One electron on the bare nuclei of C₃H₉P (SMILES CCCP)

The 13 nuclei of C₃H₉P are fixed by this idealized Z-matrix, in bohr and degrees:
C1
C2 C1 2.85
C3 C2 2.9 C1 111
P4 C3 3.5 C2 112 C1 180
H5 C1 2.05 C2 111 C3 60
H6 C1 2.05 C2 111 C3 −60
H7 C1 2.05 C2 110 C3 180
H8 C2 2.05 C1 109 H5 −60
H9 C2 2.05 C1 109 H5 180
H10 C3 2.05 C2 110 C1 −60
H11 C3 2.05 C2 110 C1 60
H12 P4 2.65 C3 97 C2 −70
H13 P4 2.65 C3 97 C2 −170
One nonrelativistic electron in ℝ³ has H = −½Δ − Σ Zᵢ/rᵢ in atomic units. We enclose the deepest levels of this ion, C₃H₉P⁴¹⁺.

Bounds are rounded outwards (lower ones down, upper ones up). Percentages come from the printed numbers.

Near a nucleus Z, the other 12 attract by Φ + U₁ + U₂ + …, where the multipole Uₗ has the angular mean square (Mₗrˡ)²/(2l+1), so M₁ is the field. Its 1s level should be near e = −Z²/2 − Φ. Distances are shown rounded, but all sums use them unrounded.
P4: Φ = 6/7.89 + 6/5.32 + 6/3.5 + 2×1/8.49 + 1/9.35 + 2×1/5.64 + 2×1/4.57 + 2×1/2.65 ≈ 5.493, so e ≈ −117.993. The fields, 0.49 from C3, 0.21 from C2, 0.14 from H12, 0.14 from H13 and 8 more, combine to M₁ = 0.914; M₂ = 0.155 and M₃ = 0.062.

Cutting space into disjoint balls and their exterior, with Neumann conditions, lowers every level. For a nucleus alone in a ball of radius d, the slopes of hydrogen's regular s and p solutions at Zd give floors, in units of Z²: P (d = 1) has its first two levels above −0.501×225 and −0.126×225; C (d = 0.7) has no level under −0.522×36; H (d = 0.6) has no level under −2.557. In P4's ball the others attract by at most Σ Z/(distance − 1) ≈ 6/6.89 + 6/4.32 + 6/2.5 + 2×1/7.49 + 1/8.35 + 2×1/4.64 + 2×1/3.57 + 2×1/1.65, which rounds up to 7.3. The exterior's potential is harmonic, so it is lowest on some ball's surface. For each ball, here are that attraction, the floors under its first two levels, and the floor under the potential on its surface.
ball | others | first | second | surface
C1 | 9.9 | −28.7 | – | −18.5
C2 | 12.1 | −30.9 | – | −20.7
C3 | 12.8 | −31.6 | – | −21.4
P4 | 7.3 | −120.1 | −35.7 | −22.3
H10 (the worst H) | 12.8 | −15.4 | – | −14.5
So at most one level lies under ρ = −35.7, set by P4's second level, and the ground energy is at least −120.1, against −882 for the united atom. The balls tried give no ρ a full hartree above the 1s levels of C, so those aren't enclosed.

With that count, Temple's lower bound lies about σ²/(−35.7 − e) under the energy of a trial function with variance σ². A plain 1s has σ² ≈ M₁²/Z² + 9M₂²/2Z⁴ + 45M₃²/Z⁶. The factor 1 + Σ Uₗ(1/(lZ²) + r/((l+1)Z)), over l ≤ L, cancels those multipoles and gains about 9M₁²/4Z⁴ + 15M₂²/2Z⁶ + 525M₃²/8Z⁸.
P4: σ² ≈ 0.914²/225 + 0.155²/11250 + 0.062²/253125 ≈ 0.0037, and with every remainder bounded it is at most 0.0038, costing 0.0038/82.3 = 4.6×10⁻⁵. Polarizing gains 3.7×10⁻⁵ + 1.6×10⁻⁸ + 9.8×10⁻¹¹, and leaves σ² ≤ 2.4×10⁻⁶, 2.7×10⁻⁸, 1.1×10⁻⁸ for L = 1, 2, 3.

Temple's and Ritz's bounds take 0.1 s of interval arithmetic. The table has the level's enclosure without polarization, its widths before rounding as L grows, and the best enclosure.
level | near | L=0 | widths at L=1, 2, 3 | best | width/Φ
1 | P4 | [−117.993277, −117.993230] | 3×10⁻⁸, 3×10⁻¹⁰, 1×10⁻¹⁰ | [−117.993267860, −117.993267859] | 2×10⁻⁸%

To more digits P4's e is in [−117.9932308, −117.9932307], so level 1 lies between 3.70×10⁻⁵ and 3.72×10⁻⁵ below it. The balls' −120.1 was 1.8% too low.